Six spin-½ electrons on Haldane's sphere at 2l = 14 with softened Coulomb repulsion in graphene's n = 1 level, total spin 0

N = 6 spin-½ electrons share the 15 orbitals of one Landau level on a sphere, a finite shell with l = 7. That is one flux quantum below the value 2l = 3 N − 3 of Laughlin's ν = 1/3 state. With n_m the number of pairs of angular momentum 2l − m (spin triplets for odd m, singlets otherwise), and Haldane's pseudopotentials V_m as coefficients,
H = 0.2799 n₀ + 0.2595 n₁ + 0.2429 n₂ + 0.2294 n₃ + 0.2183 n₄ + 0.2093 n₅ + 0.2019 n₆ + 0.1958 n₇ + 0.1909 n₈ + 0.1869 n₉ + 0.1837 n₁₀ + 0.1813 n₁₁ + 0.1795 n₁₂ + 0.1784 n₁₃ + 0.1778 n₁₄.
These are the rounded values for 1/√(r² + 9) (in units of e²/εℓ) in graphene's n = 1 level (equal parts of n = 0 and n = 1), with r the chord in magnetic lengths ℓ and radius √(13/2). There is no neutralizing background. Bound the lowest energy E with total spin S = 0.

Bounds are rounded outwards (lower ones down, upper ones up), and the certificate's constant down. Gaps come from the printed numbers.

The 15 numbers n_m ≥ 0 sum to 15, of which S(S + 1)/2 + 3N(N − 2)/8 = 9 are triplets. Spread evenly over the pair states they give 3.3471, the mean energy of all 63,700 states with S = S_z = 0. The best S = 0 vector in 8,207 occupation states (0.5 s) gives E ≤ 3.1716. Gaps to the upper bound are given as shares of the 0.1755 gained below that mean.

Minimizing ⟨H⟩ over mean n_m, under conditions that every state obeys, bounds E from below. The rank-k density multipole has the square G_k = 6 + 2 Σ R_k(m) n_m ≥ 0, where the 6j symbol in R_k(m) = 15(−1)^m{7 7 14−m; 7 7 k} makes it a polynomial in x = (14 − m)(15 − m)/112 − 1: R₁ = x, R₂ = (336 x² + 3 x − 112)/221. The spin density gives G′_k = 18 + 2 (Σ_triplet − 3 Σ_singlet) R_k n_m ≥ 0.
With G₁ alone, the minimum 3.1391 has n₄ = 51/19, n₅ = 9 and n₆ = 63/19, where R₁ ≈ −0.018, −0.196, −0.357 and G₁ = 0.
With G₁ and G₂ alone, the minimum 3.1662 has n₃ ≈ 3.17, n₄ = 6, n₅ ≈ 2.89 and n₁₃ ≈ 2.94, where R₂ ≈ −0.456, −0.507, −0.451, 0.946 and G₁ = G₂ = 0.
Each row gives the bound, and the multipole that its minimum violates most (relative to its constant term), both from unrounded n_m.
conditions | E ≥ | gap | worst multipole | time
G_k, k ≤ 1 | 3.1391 | 19% | G₂ = −6.9 | <1 ms
G_k, k ≤ 2 | 3.1662 | 3.1% | all ≥ 0 | <1 ms
all G_k, G′_k | 3.1662 | 3.1% | all ≥ 0 | 5 ms
Onsager's choice, subtracting the potential's own multipole expansion, gives 3.1648 (gap 3.9%).

A rounded certificate for the full linear program subtracts
0.02685 G₁ + 0.00404 G₂ + 0.00014 (triplets − 9)
from H, leaving the constant −0.184080 and pair energies ≥ 0.223350. So E ≥ 15·0.223350 − 0.184080 ≥ 3.1661. The best trial state's excess of 0.0055 over that sits, by unrounded values, in G₂ (56%), n₂ (13%), n₈ (7%), n₁₀ (6%), n₆ (5%) and n₇ (4%), with the other 9% in smaller terms. The unrounded certificate, which isn't printed, proves the stronger 3.1662.

For cubic O, O†O + OO† has no three-body part, so it constrains the n_m too. Its positivity for O = a†a†a† (T1: 37 blocks up to 5×5, 40 ms) leaves the bound as it is. Adding O = a†a†a (T2: 43 blocks up to 15×15, 0.1 s) gives 3.1689 (gap 1.5%). In all, 3.1689 ≤ E ≤ 3.1716, with the lower bound from the run with T2, whose own certificate isn't printed.

The mean n_m for m ≤ 9 at each optimum, and the structure factor from all the unrounded n_m (uncertified):
m | x | spread evenly | linear program | + T1, T2 | best trial
0 | 0.88 | 1.45 | 0 | 0.00 | 0.002
1 | 0.63 | 2.31 | 0 | 0.00 | 0.06
2 | 0.39 | 1.25 | 0 | 0.40 | 1.15
3 | 0.18 | 1.97 | 3.17 | 5.13 | 4.51
4 | −0.02 | 1.05 | 6.00 | 2.26 | 1.36
5 | −0.20 | 1.63 | 2.89 | 2.08 | 2.36
6 | −0.36 | 0.85 | 0 | 1.07 | 0.88
7 | −0.50 | 1.29 | 0 | 0.43 | 0.95
8 | −0.63 | 0.65 | 0 | 0.84 | 0.83
9 | −0.73 | 0.94 | 0 | 0.17 | 0.54
G_k/6 for k = 1, …, 12, linear program: 0, 0, 0.09, 3.10, 0.50, 0.79, 0.09, 1.60, 1.11, 1.07, 1.12, 0.58.
+ T1, T2: 0.00, 0.05, 0.49, 1.96, 1.30, 0.88, 0.63, 0.58, 0.78, 0.75, 0.95, 1.04.
Best trial: 0.00, 0.12, 0.62, 1.57, 1.36, 1.02, 0.81, 0.71, 0.69, 0.75, 0.83, 0.92.

The same conditions, spin by spin:
S | E ≥ | E ≤
0 | 3.1689 | 3.1716
1 | 3.1689 | 3.1725
2 | 3.1688 | 3.1745
3 | 3.1690 | 3.1787
No spin is excluded for the ground state. A Zeeman term −B S_z forces S = 3 when B > 0.0099.